Sums of squares for the gap of a 5-state chain with a matrix-product ground state

On an infinite chain with the states |0⟩, |1⟩, |2⟩, |3⟩, |4⟩, Ω has amplitudes ⋯A(s₁)A(s₂)⋯, where
A(0) = [[0,1,0], [0,0,1], [1,0,0]]
A(1) = [[1,0,0], [0,1,0], [0,0,−1]]
A(2) = [[0,0,1], [−1,0,0], [0,−1,0]]
A(3) = [[0,0,1], [−1,0,0], [0,2,0]]
A(4) = [[0,1,0], [0,0,−2], [−2,0,0]]
In H = Σhᵢ, each h projects 2 adjacent sites on the kernel of their density matrix in Ω. Bound the bulk gap Δ.

All bounds are rounded outwards (lower ones down, upper ones up). The percentage width comes from the printed bounds, as does the percentage after “at least”, which is rounded down.

The entries of A(s₁)A(s₂) give the 2-site states that occur in Ω:
(1,1): −|02⟩ − |03⟩ + |11⟩ + |20⟩ − 2|24⟩ + |30⟩ − 2|34⟩ − |42⟩ − |43⟩
(1,2): |01⟩ + |10⟩ + |14⟩ − |22⟩ + 2|23⟩ − |32⟩ + 2|33⟩ + |41⟩
(1,3): |00⟩ − 2|04⟩ + |12⟩ + |13⟩ − |21⟩ − |31⟩ + |40⟩ − 2|44⟩
(2,1): |00⟩ − 2|04⟩ − |12⟩ − |13⟩ − |21⟩ − |31⟩ − 2|40⟩ + 4|44⟩
(2,2): −|02⟩ + 2|03⟩ + |11⟩ − |20⟩ − |24⟩ − |30⟩ − |34⟩ + 2|42⟩ − 4|43⟩
(2,3): −|01⟩ + |10⟩ − 2|14⟩ − |22⟩ − |23⟩ − |32⟩ − |33⟩ + 2|41⟩
(3,1): |01⟩ − |10⟩ + 2|14⟩ + |22⟩ + |23⟩ − 2|32⟩ − 2|33⟩ − 2|41⟩
(3,2): |00⟩ + |04⟩ + |12⟩ − 2|13⟩ − |21⟩ + 2|31⟩ − 2|40⟩ − 2|44⟩
(3,3): |02⟩ + |03⟩ + |11⟩ − |20⟩ + 2|24⟩ + 2|30⟩ − 4|34⟩ − 2|42⟩ − 2|43⟩
They span 9 of 25 dimensions. Products of length 2 span all 3×3 matrices and 3 sites have exactly 9 zero-energy states. So on any longer stretch those differ only by their end indices, and Ω is the infinite chain's only one. The range of h, split into the parts P that it does not mix, is the orthogonal complement, spanned by these vectors:
P₁: |00⟩ + |21⟩; |00⟩ + |04⟩ − |31⟩; |12⟩ − |13⟩ + |21⟩ − |31⟩; 2|12⟩ + |13⟩ + |31⟩ + |44⟩; |00⟩ + |12⟩ − |13⟩ + |31⟩ + 2|40⟩ + |44⟩
P₂: |10⟩ + |22⟩; |10⟩ + |14⟩ − |23⟩; |01⟩ + |10⟩ − |14⟩ − |41⟩; |10⟩ + |23⟩ + |32⟩ − |33⟩; 2|01⟩ − |10⟩ − |23⟩ + |41⟩
P₃: |03⟩ + |20⟩ − |30⟩ − |42⟩; |02⟩ − |20⟩ − |24⟩ − |30⟩ − |42⟩; |02⟩ + |20⟩ + |30⟩ + |34⟩ − |43⟩; |03⟩ + |20⟩ − |34⟩ + |42⟩ + |43⟩; |03⟩ − |20⟩ − |24⟩ + |30⟩ + |34⟩ − |42⟩; 3|11⟩ + |20⟩ + |24⟩ + |34⟩

The transfer map E(X) = ΣA(s)XA(s)ᵀ is [[1,2,2], [2,1,5], [5,5,1]] on X₁₁,X₂₂,X₃₃ and [[1,−1,−2], [−1,−1,5], [−1,1,−1]] on X₁₂,X₂₃,X₃₁ (likewise transposed). From (x + 4)(x + 1)(x − 8)(x³ + x² − 9x − 6)² = 0 its top eigenvalue is λ = 8, with left eigenvector L = diag(1, 1, 1) and right R = diag(8, 13, 15). The next in modulus is −4, so the correlation length is 1.44.

One site has density matrix [[12,0,0,0,−11], [0,12,0,0,0], [0,0,12,−1,0], [0,0,−1,25,0], [−11,0,0,0,35]]/96. A single mode Σₓe^(ikx)(Oₓ − ⟨O⟩)Ω is orthogonal to Ω, so Δ is at most its energy f/S, where f and S are the Fourier sums over all x of ⟨O₀†HOₓ⟩ and of the connected Cₓ = ⟨O₀†Oₓ⟩. Cₓ and S come from unrounded values. The 9 best distinct bounds from the |s⟩⟨t|, with k the best multiple of π/2 or π/3 for each O:
O | ⟨O⟩ | C₀, C₁, C₂ | f | k | S | Δ ≤
|2⟩⟨3| | −1/96 | 0.260, −109/9216, 125/9216 | 0.287 + 0.0269 cos k | π | 0.343 | 0.759
|3⟩⟨0| | 0 | 1/8, −1/576, 19/3072 | 0.11143 + 0.0038913 cos k | π | 0.15470 | 0.696
|3⟩⟨1| | 0 | 1/8, −59/2304, 0.0130 | 0.1092 − 0.007313 cos k | π | 0.2206 | 0.529
|3⟩⟨2| | −1/96 | 0.125, −109/9216, 125/9216 | 0.10372 + 0.0084210 cos k | π | 0.20717 | 0.461
|3⟩⟨4| | 0 | 35/96, 47/576, 1/32 | 0.3585 − 0.06411 cos k | 0 | 0.6247 | 0.472
|4⟩⟨0| | −11/96 | 0.112, −217/9216, 17/9216 | 0.09147 − 0.01498 cos k | π | 0.1607 | 0.663
|4⟩⟨1| | 0 | 1/8, −79/2304, 109/6144 | 0.0905 + 0.0122 cos k | π | 0.249 | 0.315
|4⟩⟨2| | 0 | 1/8, −35/1152, 3/2048 | 0.0881 − 0.00718 cos k | π | 0.188 | 0.507
|4⟩⟨3| | 0 | 25/96, 47/576, 1/32 | 0.1683 − 0.02241 cos k | 0 | 0.5205 | 0.281
Optimizing a plane wave of one tensor B that replaces the A's on 1, 2, 3 sites (36, 180, 900 parameters, 4 s) gives Δ ≤ 0.0790, 0.0627, 0.0616 at k = π.

Lower bounds. Let εₘ be the least nonzero level of m consecutive terms with open ends. Terms more than 1 apart commute, so their products are ≥ 0, and ‖h‖ ≤ 1. Squaring the block and adding its translates, as Knabe did, then gives Δ ≥ (mεₘ − 1)/(m − 1), which no length below makes positive. More flexibly, a semidefinite program makes Σᵢⱼhᵢhⱼ/(m − |i − j|) − γΣhᵢ/m + Y⊗1 − 1⊗Y ≥ 0 on the block, where Y acts on the excited states of m − 1 terms, within each class of strings that they connect. Over all translates Y cancels and only distant products are missing, so H² ≥ γH and Δ ≥ γ.
m | largest matrix | εₘ ≥ | unknowns in Y | γ | seconds
2 | 42 | 0.0640 | 51 | fails (≈ −0.56) | 0.04
3 | 209 | 0.0673 | 2301 | 0.00770 | 6

What mattered at m = 3. Each version of that inequality is limited by a worst block state (uncertified), whose products at distance 0, 1, … add up to about the best γ, in units of its energy. With Y = 0 it has 44, 52, 4% of its energy on successive terms, whereas Y forces equal shares.
version | % of its energy in the leading parts of h | products by distance | γ
Y = 0 | P₃: 36, P₂: 33, P₁: 31 | 1.000, −1.404, 0.046 | none
no products beyond distance 1 | P₃: 44, P₂: 39, P₁: 17 | 1.000, −1.289 | none
full | P₃: 49, P₂: 32, P₁: 19 | 1.0000, −1.0876, 0.0953 | 0.00770
The best trial state puts 16, 32, 52% of its energy in P₁, P₂, P₃.

So 0.00770 ≤ Δ ≤ 0.0616, a width of 88% of the upper bound. The level ε₃ exceeds Δ by at least 9.2%. A ring of 6 sites has gap 0.0608 (uncertified).